Band bottom of a base-centred orthorhombic array of quantum dots with space group Ccce

A particle in the infinite continuum has H = −∇²/(4π²) + V. The cell is spanned by perpendicular vectors of lengths 1, 1.25 and 1.5, with the extra translation (1/2, 1/2, 0). With centres in fractional coordinates, V = −4 in balls of radius 0.13 centred at (0.1, 0.1, 0.6), (0.1, 0.4, 0.9), (0.1, 0.6, 0.4), (0.1, 0.9, 0.1), (0.4, 0.1, 0.1), (0.4, 0.4, 0.4), (0.4, 0.6, 0.9) and (0.4, 0.9, 0.6); and V = 0 elsewhere. Bound its least energy E₀.

Bounds are rounded outwards (lower ones down, upper ones up), and each term in a sum's upper bound is rounded up. Percentage widths come from the printed numbers.

The balls fill f = 16×(4π/3)×0.13³/1.875 ≈ 0.07853 of the cell. So ⟨V⟩ ≈ −0.31412, its variance is σ² ≈ 1.1578, and −4 ≤ E₀ ≤ −0.314. Wave vectors are listed in the reciprocal basis, so exp(2πi G·r) is periodic for integers G = (h, j, l) with h + j even, and |G|² = h² + 0.64j² + (4/9)l². The ground state is periodic, and every wave but the constant has kinetic energy t = |G|² ≥ 4/9. Temple's bound fails, since 4/9 − 4 doesn't exceed ⟨V⟩. Capping all those t at 4/9 lowers H to 4/9 + V minus 4/9 times the projector on the constant. So E is a lower bound if 4/9 + V − E is positive, with harmonic mean at least 4/9. At E = −3.595 that mean is 1/(0.07853/(4/9 − 0.405) + 0.92147/(4/9 + 3.595)) ≈ 0.4506.

The Fourier coefficients are V(G) = V f F S, where F = 3(sin x − x cos x)/x³ at x = 2π|G| × radius, and S is the mean of exp(−2πi G·r) over the centres. Let w sum |V(G)|² over a set of equivalent G, so that by Parseval the w total σ². Among the first shells, it vanishes for (0, 0, 1), (1, 1, 0), (0, 2, 1) and (0, 0, 3). Off the constant, H ≥ t − 4, so by the Schur complement any E below −32/9 with Σ w/(t − 4 − E) ≤ ⟨V⟩ − E is a lower bound. Try E = −3.556, with F and w calculated from unrounded values:

G | count | t | x | F | S | w | w/(t − 0.444) ≤
(0, 0, 2) | 2 | 16/9 | 1.09 | 0.886 | 0.309 | 0.0148 | 0.0111
(1, 1, 1) | 8 | 469/225 | 1.18 | 0.868 | 0.280 | 0.04643 | 0.0284
(0, 2, 0) | 2 | 2.56 | 1.31 | 0.839 | 0.309 | 0.0133 | 0.0063
(1, 1, 2) | 8 | 769/225 | 1.51 | 0.790 | −0.452 | 0.1007 | 0.0339
(2, 0, 0) | 2 | 4 | 1.63 | 0.757 | 0.309 | 0.0108 | 0.0031

The remaining 0.9718, or 84% of σ², has t ≥ 976/225 and adds at most 0.2496. The total, 0.3324, is under ⟨V⟩ − E ≥ 3.2418, so E₀ ≥ −3.556, which beats −3.595.

In real space, cut out a ball of radius 0.195 around each dot, with a free (Neumann) wall, which can only lower the energy. These don't overlap, and H ≥ 0 between them. At E = −1.395 the radial solution sin(qr)/r has q ≈ 10.141, no node, and u′/u ≈ −5.076 at r = 0.13. The outer solution, with decay rate 7.421 and no slope at the wall, has the lower value −5.081 there. Joined, they make a positive u with Hu ≥ Eu, so E₀ ≥ −1.395, which is better than −3.556.

Now keep all waves below t = Λ, and write [g] for a function's matrix in them. Schur's bound subtracts ([V²] − [V]²)/(Λ − 4 − E) from [V]. Capping the kinetic energy at Λ replaces [V] by [1/(Λ + V − E)]⁻¹ − Λ + E, since a positive g is at least [1/g]⁻¹. Either way, E is a lower bound if t plus that matrix has no eigenvalue below E.

waves | Λ | Ritz (upper) | Schur | capped | width/(⟨V⟩ − E₀) | time
1 | 4/9 | −0.31 | −3.89 | −3.60 | 1377% | 3 ms
17 | 2.56 | −0.34 | −2.36 | −1.90 | 653% | 5 ms
43 | 5.64 | −0.38 | −1.03 | −0.87 | 205% | 6 ms
157 | 11.4 | −0.50 | −0.66 | −0.63 | 54% | 30 ms
399 | 21.9 | −0.550 | −0.583 | −0.580 | 13% | 0.2 s
983 | 40.3 | −0.553 | −0.567 | −0.567 | 5.9% | 2.2 s

So −0.567 ≤ E₀ ≤ −0.553. The table's percentages take ⟨V⟩ − E₀ as 0.23888. From 157 waves on, the width falls about as Λ^−1.8. The Ritz state has kinetic energy 0.36, and 23% of its weight in the balls, which fill 7.9%.

Second-order perturbation theory has Σw/t ≈ 0.0083 + 0.0223 + 0.0052 + 0.0295 + 0.0027, plus at most 0.2241. Its energy, in [−0.607, −0.382], isn't placed on either side of E₀ by these bounds.

At other strengths:

V scaled by | ⟨V⟩ | capped, one wave | E₀ from 399 waves
−1 | 0.314 | 0.031 | [0.2048, 0.2117]
0.25 | −0.079 | −0.613 | [−0.0899, −0.0888]
1 | −0.314 | −3.595 | [−0.580, −0.550]
4 | −1.256 | −15.592 | [−8.35, −7.45]